The best shape of cluster for the t–J model on the honeycomb lattice at n = 2/3

Spin-½ electrons move on an infinite two-dimensional lattice with sites A and B in each cell, and the operators c are projected so that no site is doubly occupied. Each cell's bonds, with the far end's cell offset in brackets, are A–B, B–A(1,0), B–A(0,1). Each site has three bonds.

  H = Σ_bonds [−t T_ij + J(S_i·S_j − (1/4) n_i n_j)],

with T_ij = Σ_σ (c†_iσ c_jσ + h.c.), n_i = n_i↑ + n_i↓ and S_i the spin at i. Here t = 1 and J = 0.5. There are n = 2/3 electrons per site, or 4/3 per cell, and e is the ground-state energy per site.

Which of these clusters of seven sites gives the highest lower bound on e? Sites are named by position, so B10 is site B of cell (1,0).
  (a) A00 B00 A01 B01 A10 A11 B11
  (b) A00 B00 A01 B01 B10 A11 A20
  (c) A01 B01 B10 A11 B11 A12 A20
  (d) A00 B00 A01 B01 A02 A10 A11
  (e) A01 B01 A02 B02 B10 A11 A12
  (f) A01 B01 A02 B02 B10 A11 B11
  (g) A00 B00 A01 B01 A10 B10 A11

Bounds are rounded outwards (lower ones down, upper ones up). Gaps come from the printed numbers.

Averaging a ground state over the lattice's symmetries keeps its energy and gives equivalent terms equal means. All sites are equivalent. So if a cluster operator h has the same total coefficient, for each type of term, as one cell of H − μ Σ n_i, then 2e − (4/3)μ = ⟨h⟩, which is at least the lowest level λ of h over all sectors of particle number and Sᶻ. Each bound has its own best μ, and a cluster's means refer to a mixture of the lowest states of h with the right density. A cell has three bonds, so with the sites numbered as listed, equal weights are:
cluster | bonds | shape | weight of a bond | of a site
(a) | 12 23 25 34 46 67 | tree | 1/2 | 2/7
(b) | 12 23 34 46 56 57 | path | 1/2 | 2/7
(c) | 12 24 34 37 45 56 | tree | 1/2 | 2/7
(d) | 12 23 26 34 45 47 | tree | 1/2 | 2/7
(e) | 12 23 26 34 47 56 | tree | 1/2 | 2/7
(f) | 12 23 26 34 56 67 | tree | 1/2 | 2/7
(g) | 12 23 25 34 47 56 67 | 6-ring, one dangling site | 3/7 | 2/7

Upper bounds come from trial states. Uncorrelated sites, filled at random, have energy −1/12. A Fermi sea with one fixed spin direction on each site (a net spin of 0.33 per site) gives e ≤ −0.6536. Separate strips holding 11/12 of the bonds, in matrix-product states of bond dimension 120, give e ≤ −0.7758. A gap is the distance from a lower bound to −0.7758, relative to the energy −1/12 + 0.7758 ≈ 0.6925 gained over the uncorrelated sites.

Each bound is at its best μ. N lists the particle numbers in one optimal mixture, with uncertified probabilities.
cluster | equal weights | optimized weights | gap | N | seconds
(a) | −1.0536 | −1.0085 | 34% | 4 (0.33), 5 (0.67) | 0.7
(b) | −1.0755 | −1.0533 | 40% | 4 (0.33), 5 (0.67) | 0.3
(c) | −1.0332 | −0.9886 | 31% | 4 (0.33), 5 (0.67) | 0.3
(d) | −1.0296 | −0.9947 | 32% | 4 (0.33), 5 (0.67) | 0.3
(e) | −1.0535 | −0.9962 | 32% | 4 (0.33), 5 (0.67) | 0.7
(f) | −1.0392 | −0.9812 | 30% | 4 (0.33), 5 (0.67) | 0.6
(g) | −0.9859 | −0.9655 | 27% | 4 (0.33), 5 (0.67) | 0.5

Cluster (g) is best either way. Here a cluster with more bonds always gives the better optimized bound. Reweighting helps (f) most, by 0.0580.

The weights of (b), at μ = 0.65, round to
  h = −0.47(T_12 + T_57)/2 − 1.04(T_23 + T_56)/2 − 1.49(T_34 + T_46)/2 + 0.23(S_1·S_2 + S_5·S_7)/2 + 0.5(S_2·S_3 + S_5·S_6)/2 + 0.77(S_3·S_4 + S_4·S_6)/2 − 0.08(n_1 n_2 + n_5 n_7)/2 − 0.145(n_2 n_3 + n_5 n_6)/2 − 0.15(n_3 n_4 + n_4 n_6)/2 − 0.05(n_1 + n_7)/2 − 0.3(n_2 + n_5)/2 − 0.59(n_3 + n_6)/2 − 0.36 n_4.
With 0, 1, 2, … electrons the lowest levels are about 0.00, −1.49, −2.37, −2.79, −2.973, −2.973, −2.84, −2.36. The proved minimum gives e ≥ [−2.9733 + 0.65 × 4/3]/2 ≥ −1.0534. Keeping more decimals of the minimum gives −1.0533.

The weights of (f), at μ = 0.56, round to
  h = −0.47 T_12 − 0.69 T_23 − 0.92 T_26 − 0.28 T_34 − 0.64(T_56 + T_67)/2 + 0.18 S_1·S_2 + 0.26 S_2·S_3 + 0.65 S_2·S_6 + 0.12 S_3·S_4 + 0.29(S_5·S_6 + S_6·S_7)/2 − 0.02 n_1 n_2 − 0.205 n_2 n_3 − 0.04 n_2 n_6 − 0.14 n_3 n_4 + 0.03(n_5 n_6 + n_6 n_7)/2 − 0.11 n_1 − 0.46 n_2 − 0.05 n_3 + 0.05 n_4 − 0.13(n_5 + n_7)/2 − 0.42 n_6.
The levels are about 0.00, −1.66, −2.40, −2.62, −2.710, −2.708, −2.59, −2.15. The proved minimum gives e ≥ [−2.7102 + 0.56 × 4/3]/2 ≥ −0.9818. A separate certificate, not shown, has less rounded coefficients, and its own minimum over all particle numbers gives −0.9812.

For (g), at μ = 0.44, h is the sum over rows of the coefficient times the average of the operators.
operators | equal share | mean at equal shares (uncertified) | optimized coefficient, rounded
T_ij, total −3:
  T_12 | 1/7 | 0.54 | −0.42
  T_23, T_25 | 2/7 | 0.51 | −1.27
  T_34, T_56 | 2/7 | 0.57 | −0.77
  T_47, T_67 | 2/7 | 0.56 | −0.54
S_i·S_j, total 1.5:
  S_1·S_2 | 1/7 | −0.26 | −0.05
  S_2·S_3, S_2·S_5 | 2/7 | −0.09 | 0.5
  S_3·S_4, S_5·S_6 | 2/7 | −0.09 | 0.62
  S_4·S_7, S_6·S_7 | 2/7 | −0.15 | 0.43
n_i n_j, total −0.375:
  n_1 n_2 | 1/7 | 0.40 | 0.005
  n_2 n_3, n_2 n_5 | 2/7 | 0.36 | −0.04
  n_3 n_4, n_5 n_6 | 2/7 | 0.35 | −0.16
  n_4 n_7, n_6 n_7 | 2/7 | 0.36 | −0.18
n_i, total −0.88:
  n_1 | 1/7 | 0.74 | −0.12
  n_2 | 1/7 | 0.63 | −0.62
  n_3, n_5 | 2/7 | 0.66 | −0.28
  n_4, n_6 | 2/7 | 0.65 | 0.07
  n_7 | 1/7 | 0.67 | 0.07
The levels are about 0.00, −1.43, −2.08, −2.35, −2.518, −2.518, −2.39, −1.98. The proved minimum gives e ≥ [−2.5178 + 0.44 × 4/3]/2 ≥ −0.9656. A separate certificate with less rounded coefficients gives −0.9655. Equal weights let ⟨S_3·S_4⟩ exceed ⟨S_1·S_2⟩ by 0.17, and the optimum brings both to about −0.12.

The gap 0.1897 of (g) splits among the terms of H by the difference of their uncertified means:
term | coefficient per site | mean in the bound | in the best trial state | part of the gap
T_ij | −1.5 | 0.5338 | 0.4193 | 0.1718
S_i·S_j | 0.75 | −0.1245 | −0.0960 | 0.0214
n_i n_j | −0.1875 | 0.3805 | 0.4000 | −0.0037
These approximate parts add up to 0.1895.

Two shapes can share H, each adding its own λ. Pairing (g) with (f) gives −0.9654, and pairing it with (a), (b), (c), (d) or (e) gains nothing at this precision.

Result: −0.9654 ≤ e ≤ −0.7758, a gap of 27%. The lower bound comes from pairing (g) with (f), by a separate certificate that is not shown. The best mean-field energy found, −0.6536, is too high by 0.1222 to 0.3118.

With J tripled, the optimized bounds become (a) −1.4136, (b) −1.4883, (c) −1.3866, (d) −1.4036, (e) −1.3976, (f) −1.3716 and (g) −1.3501, so the lead is unchanged.